Magnetization steps of spins 1/2 on a triangulated polyhedron with 11 vertices

All 11 sites have spin s = 1/2. H = Σ J Sᵢ·Sⱼ over 27 bonds:
J = 1 on the path 1–2–…–11, 1–3, 1–9, 1–11, 2–6, 2–11, 3–5, 3–6, 3–9, 4–8, 4–9, 5–8, 6–8, 6–11, 7–10, 7–11, 8–10, 9–11
Bound the lowest energy E(S) of each total spin. With M the total Sᶻ, which M are provably the ground state's in H − hM?

Bounds on E(S) are rounded outwards (lower ones down, upper ones up), and the largest ε is rounded up. Gaps, steps and percentages come from the printed numbers.

The polarized state has E(11/2) = 27×0.25 = 6.75. A magnon Σ uᵢS⁻ᵢ lowers this by ε if εuᵢ = Σⱼ J sⱼ(uᵢ − uⱼ). Here Σⱼ J sⱼ is 2 on {1,2,4,5,7,10} and 3 on {3,6,8,9,11}, which leads to ε(ε − 5/2)²(ε² − (9/2)ε + 4)²(ε² − (11/2)ε + 27/4)(ε² − (15/2)ε + 55/4) = 0. The largest ε is the top root of ε² − (15/2)ε + 55/4, just under 4.3091. Magnons are bosons whose hard cores and SᶻSᶻ repulsion (J > 0) only raise the energy, so E(11/2 − k) ≥ 6.75 − 4.3091k, and ε is the saturation field.

For S = 5/2, split H − 2.34M into solvable pieces and their symmetry images, whose minima add up to a lower bound. S(A) sums the spins on the sites A, and a ⊗ b → c gives the sizes of two spins and of their sum. M′ is a piece's own M:
  0.24 S₁·S₂ − 0.24M′ is least at 1/2 ⊗ 1/2 → 0: 0.24×(−0.75) − 0.24×0 = −0.18; likewise S₄·S₅ and S₇·S₁₀
  0.24 S₃·S(1,2,4,5,6,9) is least at 1/2 ⊗ 3 → 5/2: 0.24×(−2) = −0.48; likewise S₈·S(4,5,6,7,9,10) and S₁₁·S(1,2,6,7,9,10)
  0.12 S₆·S(2,5) − 0.18M′ is least at 1/2 ⊗ 1 → 1/2: 0.12×(−1) − 0.18×(1/2) = −0.21; likewise S₆·S(2,7), S₆·S(5,7), S₉·S(1,4), S₉·S(1,10) and S₉·S(4,10)
  0.19 S(1,2,3)² − 0.57M′ is least at spin 1/2: 0.19×0.75 − 0.57×(1/2) = −0.1425; likewise S(1,2,11)², S(3,4,5)², S(4,5,8)², S(7,8,10)² and S(7,10,11)²
  0.19 S(1,3,9)² − 0.3M′ is least at spin 1/2: 0.19×0.75 − 0.3×(1/2) = −0.0075 [12 images]
Bonds in several pieces get their full J: 2×0.38 + 0.24 = 1 on 1–2, 1–3, 3–6; 2×0.38 + 2×0.12 = 1 on 1–9 (and bonds equivalent by symmetry). The pieces' fields total 2×0.57 + 2×0.3 + 0.24 + 2×0.18 = 2.34 on 1, 2, 4, 5, 7, 10; 2×0.57 + 4×0.3 = 2.34 on 3, 8, 11; 6×0.3 + 3×0.18 = 2.34 on 6, 9. Subtract the squares' s(s+1) terms, 7.695. The sum is −3×0.18 − 3×0.48 − 6×0.21 − 6×0.1425 − 12×0.0075 − 7.695 = −11.88, so at M = S, E(S) ≥ −11.88 + 2.34S.

A moment bound minimizes ⟨H⟩ requiring only ⟨O†O⟩ ≥ 0 for spin polynomials O of a given degree (at degree 3, scalars and vectors on connected sites), and that S² acts as S(S+1) in the moments used. From degree 2 it also uses two facts about a sector's lowest state: ⟨[H, Sᵢ·Sⱼ×Sₖ]⟩ = 0, and ⟨[O, [H, O]]⟩ ≥ 0 for O = Σ c Sᵢ·Sⱼ. At S = 5/2 the sizes are 10 (<0.1 s), 116 (0.1 s) and 666 (1 s) moments. Certified bounds on E(S), with the pieces retuned for each S:
S | multiplets | magnons ≥ | pieces ≥ | degree 1 ≥ | degree 2 ≥ | degree 3 ≥ | trial ≤
9/2 | 10 | 2.440 | 2.283 | −4.575 | 2.440 | 2.440 | 2.441
7/2 | 44 | −1.869 | −2.100 | −7.432 | −1.067 | −1.034 | −1.033
5/2 | 110 | −6.178 | −6.030 | −8.921 | −3.754 | −3.741 | −3.740
3/2 | 165 | −10.487 | −6.750 | −9.816 | −4.970 | −4.852 | −4.836
1/2 | 132 | −14.796 | −6.750 | −10.126 | −5.691 | −5.577 | −5.561

Relative to the spectrum's width, about 6.75 + 5.561 = 12.311, the worst gaps to the trial energies are 75% for magnons (at S = 1/2), 19% for pieces (at S = 5/2), 57% for degree 1 (at S = 9/2), 1.1% for degree 2 (at S = 3/2) and 0.13% for degree 3 (at S = 1/2).

M = S is lowest wherever its trial energy − hS is below the lower bound − hS′ of every other spin S′. That proves these steps below saturation:
  M = 1/2 between h = 0 and −4.852 + 5.561 = 0.709
  M = 3/2 between h = −4.836 + 5.577 = 0.741 and −3.741 + 4.836 = 1.095
  M = 5/2 between h = −3.74 + 4.852 = 1.112 and −1.034 + 3.74 = 2.706
  M = 7/2 between h = −1.033 + 3.741 = 2.708 and 2.44 + 1.033 = 3.473
  M = 9/2 between h = 2.441 + 1.034 = 3.475 and 6.75 − 2.441 = 4.309
The widest of these, at 5/11 of the full M, spans 37% of the saturation field.